Choosing moments to bound the energy of a C₁₂H₁₂ dianion with one square in the Hubbard model

The neutral parent is C₁₂H₁₂, with the SMILES [CH2]C(=C)C(=C)C1=C(C=C)C([CH2])=C1. Its 12 carbons, numbered in that order, have one π orbital each, and the 12 bonds are 1–2–3, 4–5, 6–7–8–9, 10–11, 2–4, 4–6, 6–12, 7–10 and 10–12. The Hamiltonian is H = −t Σ hᵢⱼ + U Σ nᵢ↑nᵢ↓, where hᵢⱼ = Σσ (c†ᵢσ cⱼσ + h.c.) hops along a bond. Here t = 1 and U = 3, so energies are in units of t.

E₀ is the lowest energy of this finite lattice model with 14 π electrons. Which of 10 families of constraints raise a lower bound on it most?

Bounds are rounded outwards (lower ones down, upper ones up), and in the table of candidates, shares between 1.5% and 2% are rounded down. Unless stated otherwise, gaps and percentages come from the printed numbers.

The Hückel levels are ±2.431, ±1.862, ±1.190, ±1, ±0.455 and 0 (twice), so 14 free electrons close a shell below a gap of 0.455, at a total of −13.88. With the interaction, the best determinant found, which breaks spin symmetry with |n↑ − n↓| up to 0.80, gives E₀ ≤ −2.147, and a Lanczos vector of spin 0 over 627,264 determinants gives E₀ ≤ −3.244. Their difference, 1.097, serves as the correlation energy.

A ground state makes the matrix ⟨A†B⟩ positive semidefinite for A, B in any list of operators, and has ⟨A†(Σnᵢ − 14)⟩ = 0, so the least ⟨H⟩ under these conditions is a lower bound. The first list has 1, cᵢσ, nᵢ, nᵢ↑nᵢ↓, cᵢ↑cᵢ↓, the spins Sᵢ and their adjoints. Averaging over spin rotations and the symmetry (1↔3) leaves 413 unknown moments, and the bound is −7.876. No state has the optimal moments found. They make atom 2 empty, single and double with probabilities p₀ = 0.000, p₁ = 1.000 and p₂ = 0.000, for which Cauchy–Schwarz limits √(⟨h₁₂⟩² + ⟨h₂₃⟩² + ⟨h₂₄⟩²) to √(8p₁)(√p₀ + √p₂) = 0.00, yet they have √(1.322² + 1.322² + 0.702²) = 2.00.

At atom 2 the equations of motion are
  [c₂↑, H] = −c₁↑ − c₃↑ − c₄↑ + 3n₂↓c₂↑,
  [n₂↓c₂↑, H] = 3n₂↓c₂↑ − (n₂↓c₁↑ − S⁻₂c₁↓ + c†₁↓c₂↑c₂↓) − (n₂↓c₃↑ − S⁻₂c₃↓ + c†₃↓c₂↑c₂↓) − (n₂↓c₄↑ − S⁻₂c₄↓ + c†₄↓c₂↑c₂↓).
They suggest some of these 10 candidates, each taken together with adjoints, spin-rotated images and i ↔ j:
- Hubbard operators: nᵢ↓cᵢ↑ on the 12 atoms
- bond hops: c†ᵢσ cⱼσ′ on the 12 bonds
- spin-dressed electrons: Sᶻᵢcⱼ↑ + S⁻ᵢcⱼ↓ on the 12 bonds
- charge-dressed electrons: nᵢcⱼ↑ on the 12 bonds
- pair-dressed holes: c†ⱼ↓cᵢ↑cᵢ↓ on the 12 bonds
- electron triples: cᵢ↑cᵢ↓cⱼ↑ on the 12 bonds
- assisted hops: Σσ (nᵢ,−σ − ½)c†ᵢσ cⱼσ on the 12 bonds
- distant spin dressings: Sᶻᵢcₖ↑ + S⁻ᵢcₖ↓ on the 15 pairs i, k two bonds apart
- distant hops: c†ᵢσ cₖσ′ on the 15 pairs i, k two bonds apart
- two-site density matrices: ρ ⪰ 0 on the 12 bonds

Each round tries every candidate left. The table gives the share of the remaining gap that it closes, and the best is kept. A row ends when its family is kept, and too large means over 3500 moments. Nothing tried in round 5 reaches 2%, so we stop there. Figures for sets whose bounds aren't printed use unrounded values.

candidate | round 1 | round 2 | round 3 | round 4 | round 5
Hubbard operators | 75%
bond hops | 61% | 8% | 4% | 1% | 1%
spin-dressed electrons | 0% | 52%
charge-dressed electrons | 33% | 22% | 12% | too large | too large
pair-dressed holes | 48% | 11% | 9% | too large | too large
electron triples | 0% | 0% | <0.1% | <0.1% | <0.1%
assisted hops | 40% | 10% | 2% | 1.6% | 0.3%
distant spin dressings | 0% | 40% | 34%
distant hops | 0% | <0.1% | 3% | 0.3% | 0.1%
two-site density matrices | 43% | 15% | 4% | 2%

round | added | moments | largest block | seconds for the kept set | E₀ ≥ | gap/correlation energy
1 | Hubbard operators | 580 | 22 | 0.1 | −4.399 | 105%
2 | spin-dressed electrons | 1188 | 44 | 0.7 | −3.796 | 50%
3 | distant spin dressings | 2419 | 71 | 3.4 | −3.607 | 33%
4 | two-site density matrices | 2419 | 71 | 3.7 | −3.599 | 32%

The spin-dressed electrons work together with the Hubbard operators: they raise the bound by under 0.001 in round 1, but by 0.603 in round 2. Once the Hubbard operators are in, the gain from bond hops falls from 2.827 to 0.092. Leaving one family out of the final set multiplies its gap by 4.4 (Hubbard operators), 1.77 (spin-dressed electrons), 1.50 (distant spin dressings) and 1.02 (two-site density matrices).

Here are some uncertified moments of the optima found, beside the symmetry-averaged trial state's. Spin correlations are left out where the energy needn't fix them yet.

moment | round 1 | round 2 | round 4 | trial state
⟨n₁⟩ | 1.108 | 1.158 | 1.173 | 1.339
⟨n₂⟩ | 1.182 | 1.159 | 1.151 | 1.213
⟨n₄⟩ | 1.183 | 1.125 | 1.120 | 1.048
⟨n₅⟩ | 1.174 | 1.138 | 1.132 | 1.081
⟨n₆⟩ | 1.214 | 1.192 | 1.171 | 1.093
⟨n₁↑n₁↓⟩ | 0.135 | 0.195 | 0.210 | 0.359
⟨n₂↑n₂↓⟩ | 0.277 | 0.262 | 0.256 | 0.313
⟨n₄↑n₄↓⟩ | 0.259 | 0.230 | 0.229 | 0.183
⟨n₅↑n₅↓⟩ | 0.202 | 0.185 | 0.180 | 0.157
⟨n₆↑n₆↓⟩ | 0.269 | 0.270 | 0.258 | 0.215
⟨h₁₂⟩ | 1.166 | 1.135 | 1.106 | 1.135
⟨h₂₄⟩ | 0.720 | 0.767 | 0.766 | 0.721
⟨h₄₅⟩ | 1.285 | 1.239 | 1.234 | 1.369
⟨h₄₆⟩ | 0.844 | 0.920 | 0.902 | 0.756
⟨h₆₇⟩ | 0.817 | 0.778 | 0.768 | 0.845
⟨S₁·S₂⟩ | – | −0.251 | −0.219 | −0.178
⟨S₂·S₄⟩ | – | −0.111 | −0.080 | −0.073
⟨S₄·S₅⟩ | – | −0.316 | −0.307 | −0.404
⟨S₄·S₆⟩ | – | −0.158 | −0.134 | −0.105

The mean occupations per one-electron orbital, each rounded on its own, are:

level | round 1 | round 2 | round 4 | trial state
−2.431 | 1.998 | 1.968 | 1.953 | 1.942
−1.862 | 1.997 | 1.946 | 1.940 | 1.935
−1.190 | 1.968 | 1.910 | 1.918 | 1.895
−1.000 | 1.932 | 1.899 | 1.901 | 1.856
−0.455 | 1.774 | 1.815 | 1.829 | 1.748
0.000 | 1.318 | 1.517 | 1.530 | 1.843
0.455 | 0.864 | 0.818 | 0.724 | 0.320
1.000 | 0.369 | 0.246 | 0.261 | 0.232
1.190 | 0.284 | 0.185 | 0.199 | 0.176
1.862 | 0.115 | 0.110 | 0.127 | 0.123
2.431 | 0.061 | 0.069 | 0.089 | 0.087

With the multipliers checked in interval arithmetic, the families kept give −3.599 ≤ E₀ ≤ −3.244. For other values of U, here is the bracket with the first list and Hubbard operators, and the share of it that one more family closes.

U | 1 | 2 | 4 | 8 | 16
E₀ ≤ | −9.908 | −6.389 | −0.399 | 9.381 | 26.557
E₀ ≥ | −10.156 | −7.109 | −1.884 | 7.235 | 24.031
bond hops | 3% | 7% | 9% | 8% | 5%
spin-dressed electrons | 62% | 54% | 53% | 58% | 59%
charge-dressed electrons | 29% | 22% | 24% | 31% | 39%
pair-dressed holes | 17% | 13% | 10% | 7% | 4%
electron triples | 0% | 0% | 0% | 0% | 0%
assisted hops | 0.4% | 4% | 15% | 32% | 53%
distant spin dressings | 55% | 46% | 37% | 32% | 28%
distant hops | 0% | 0.5% | 0% | 0% | 0%
two-site density matrices | 8% | 11% | 19% | 35% | 52%